A band-filling lower bound for the Hubbard model on the kagome lattice at n = 4/3

Spin-½ electrons move on an infinite two-dimensional lattice with sites A, B and C in each cell. Each cell's bonds, with the far end's cell offset in brackets, are A–B, A–C, B–C, B–A(1,0), C–A(0,1), B–C(1,−1). Each site has four bonds.

  H = −Σ_bonds t T_ij + Σ_sites U d_i,

with T_ij = Σ_σ (c†_iσ c_jσ + h.c.), n_i = n_i↑ + n_i↓ and d_i = n_i↑ n_i↓. Here t = 1 and U = 2. There are n = 4/3 electrons per site, or 4 per cell, and e is the ground-state energy per site. How well does Pauli's principle for the Hubbard operators bound e?

Bounds are rounded outwards (lower ones down, upper ones up). Gaps and percentages come from the printed numbers.

All sites are equivalent, so a ground state averaged over lattice symmetries and spin rotations has ⟨n_iσ⟩ = 2/3. Split c_σ into ξ_σ = c_σ(1 − n_−σ) and η_σ = c_σ n_−σ. Their mean anticommutators are 1/3 and 2/3, with no cross term. On a site Σ_σ η†η = 2d and ξ†η = 0, so for any μ and λ, H − μN is a quadratic form in (ξ, η). Each level ε of the hopping matrix gives it the block [[ε − μ, ε − λ], [ε − λ, ε − μ + 1]]. Since 0 ≤ A†A ≤ {A, A†} for any sum A of these operators, the matching block of occupations lies between 0 and diag(1/3, 2/3). Its least energy f is the sum of the negative eigenvalues of that diagonal matrix times the form's block. They solve E² − τE + D = 0, with τ the product's trace and D its determinant. With both spins,
  e ≥ (4/3)μ + 2 avg f(ε),
where avg is the mean over the levels.

At wave vector k the levels solve ε³ − (6 + 2 cos k₁ + 2 cos k₂ + 2 cos(k₁ − k₂))ε + 4 + 4 cos k₁ + 4 cos k₂ + 4 cos(k₁ − k₂) = 0. Let w sum the products of t over the walks of j steps from A to each site. By j:
    1: 1 on B(−1,0), C(0,−1), B, C. Σw² = 4.
    2: 4 on A; 1 on A(−1,0), B(−1,0), C(−1,0), B(−1,1), A(0,−1), B(0,−1), C(0,−1), B, C, A(0,1), C(1,−1), A(1,0). Σw² = 28.
    3: 7 on 4 sites; 4 on A; 2 on 10 sites; 1 on 12 sites. Σw² = 264.
    4: 28 on A; 15 on 4 sites; 12 on 4 sites; 11 on 4 sites; 6 on A(−1,1), A(1,−1); 4 on 8 sites; 3 on 4 sites; 2 on A(−1,−1), A(1,1); 1 on 16 sites. Σw² = 3004.
    5: 66 on 4 sites; 60 on A; 36 on 4 sites; 34 on 4 sites; 32 on A(−1,1), A(1,−1); 20 on 8 sites; 17 on 4 sites; 8 on A(−1,−1), A(1,1); 6 on 4 sites; 5 on 8 sites; 4 on 4 sites; 2 on 10 sites; 1 on 12 sites. Σw² = 37824.
    6: 264 on A; 196 on 4 sites; 152 on 4 sites; 139 on 4 sites; 112 on A(−1,1), A(1,−1); 79 on 8 sites; 63 on 4 sites; 44 on A(−1,−1), A(1,1); 32 on 4 sites; 29 on 8 sites; 24 on 4 sites; 12 on A(−2,2), A(2,−2); 11 on 8 sites; 7 on 8 sites; 5 on 4 sites; 3 on 4 sites; 2 on 8 sites; 1 on 16 sites. Σw² = 502784.
The moment M_j = avg ε^j is (−1)^j w at the start, and M_2j = Σw². These and longer walks give M_1 = 0, M_2 = 4, M_3 = −4, M_4 = 28, M_5 = −60, M_6 = 264, M_7 = −784 and M_8 = 3004.

A site's |t| add up to 4, so x = ε/4 lies in [−1, 1], and any polynomial p(x) ≤ f there gives a bound. It suffices that p ≤ 0, p ≤ τ and p² − τp + D ≥ 0, which exact root isolation confirms. The mean of x^j is M_j/4^j, shown rounded where it is long.
  μ = 1.5, λ = 0.9: τ = ε − 5/6, D = −(2/45)ε − 1/75, p = −1.855x² + 2.711x − 1.058, and 2 + 2(−1.058 − 1.855 × 0.25) gives e ≥ −1.0435.
  μ = 2.2, λ = 1.6: τ = ε − 23/15, D = −(2/45)ε + 4/225, p = −1.738x⁴ − 2.474x³ − 0.797x² + 4.06x − 1.535, and 44/15 + 2(−1.535 − 0.797 × 0.25 − 2.474 × (−0.0625) − 1.738 × 0.10938) gives e ≥ −0.6062.
  μ = 2.3, λ = 1.8: τ = ε − 49/30, D = −1/18, p = −1.149x⁶ − 2.911x⁵ − 2.585x⁴ − 0.923x³ − 0.134x² + 3.946x − 1.67, and 46/15 + 2(−1.67 − 0.134 × 0.25 − 0.923 × (−0.0625) − 2.585 × 0.10938 − 2.911 × (−15/256) − 1.149 × 33/512) gives e ≥ −0.5975.
For the last, with each entry rounded from its exact value:
ε | τ | D | roots | f | p
−4 | −5.633 | −0.056 | −5.643, 0.010 | −5.643 | −5.650
−3 | −4.633 | −0.056 | −4.645, 0.012 | −4.645 | −4.647
−2 | −3.633 | −0.056 | −3.649, 0.015 | −3.649 | −3.650
−1 | −2.633 | −0.056 | −2.654, 0.021 | −2.654 | −2.658
0 | −1.633 | −0.056 | −1.667, 0.033 | −1.667 | −1.670
1 | −0.633 | −0.056 | −0.711, 0.078 | −0.711 | −0.720
2 | 0.367 | −0.056 | −0.115, 0.482 | −0.115 | −0.116
3 | 1.367 | −0.056 | −0.040, 1.406 | −0.040 | −0.888
4 | 2.367 | −0.056 | −0.023, 2.390 | −0.023 | −5.426

Upper bounds come from trial states. Uncorrelated sites, filled at random so as to minimize just the on-site terms, have energy 2/3. A Hartree–Fock state in a doubled cell (local spins up to 0.09, hardly any net spin, densities that differ by up to 0.05 on equivalent sites) gives e ≤ −0.4454. Separate strips holding 8/9 of the bonds, in matrix-product states of bond dimension 50, give e ≤ −0.3808. A gap is the distance from a lower bound to −0.4454, relative to the energy 2/3 + 0.4454 ≈ 1.1121 gained over the uncorrelated sites.

Higher degrees use longer walks:
highest degree allowed | μ | λ | lower bound | gap | seconds
2 | 1.5 | 0.9 | −1.0435 | 54% | 0.2
4 | 2.2 | 1.6 | −0.6062 | 14% | 0.2
6 | 2.3 | 1.8 | −0.5975 | 14% | 0.2
8 | 2.34 | 1.75 | −0.5762 | 12% | 0.2
12 | 2.3 | 1.73 | −0.5743 | 12% | 0.3
16 | 2.3 | 1.72 | −0.5728 | 11% | 0.4
24 | 2.3 | 1.72 | −0.5726 | 11% | 1

Bounding the two parts of H separately gives −1.3341 for the free band (at degree 24) and 2/3 for the on-site term, or −0.6675 together, a gap of 20%. The table's last row closes 43% of that. With λ = μ, so that no multiple of ξ†η = 0 is added to H − μ Σ c†c, degree 24 gives −0.8334 in place of −0.5726.

Anderson's bound instead spreads one cell of H − μN over equivalent terms of an operator h on the sites A01 B01 C01 A02 C10 A11, numbered from 1, and takes its lowest level over all particle numbers. Sites are named by position, so B10 is site B of cell (1,0). The best weights, at μ = 3.25, round to
  h = −1.08 T_12 − 0.82 T_13 − 1.09 T_23 − 2.19(T_25 + T_26)/2 − 0.01 T_34 − 0.81 T_56 + 0.14 d_1 + 5.43 d_2 + 0.26 d_3 − 0.01 d_4 + 0.18(d_5 + d_6)/2 − 0.88 n_1 − 6.12 n_2 − 0.99 n_3 − 1.76(n_5 + n_6)/2.
With 0, 1, 2, … electrons the lowest levels are about 0.00, −7.02, −11.22, −12.93, −14.60, −14.650, −14.688, −14.692, −14.698, −14.697, −14.677, −14.59, −13.50. The proved minimum gives e ≥ [−14.6980 + 3.25 × 4]/3 = −0.5660. A separate certificate, not shown, has less rounded coefficients, and its own minimum over all particle numbers gives −0.5644.
Below, U varies, and new upper bounds are from mean-field states.
U | separate parts | degree 24 | cluster | upper bound
0.5 | −1.1674 | −1.1305 | −1.1304 | −1.1110
1 | −1.0007 | −0.9384 | −0.9361 | −0.8888
2 | −0.6675 | −0.5726 | −0.5644 | −0.4454
4 | −0.0007 | 0.1255 | 0.1555 | 0.3784
8 | 1.3326 | 1.4814 | 1.5494 | 1.8086
The cluster beats the degree-24 bound in every row.

Result: −0.5644 ≤ e ≤ −0.4454, a gap of 11%. The lower bound comes from the separate certificate for the cluster.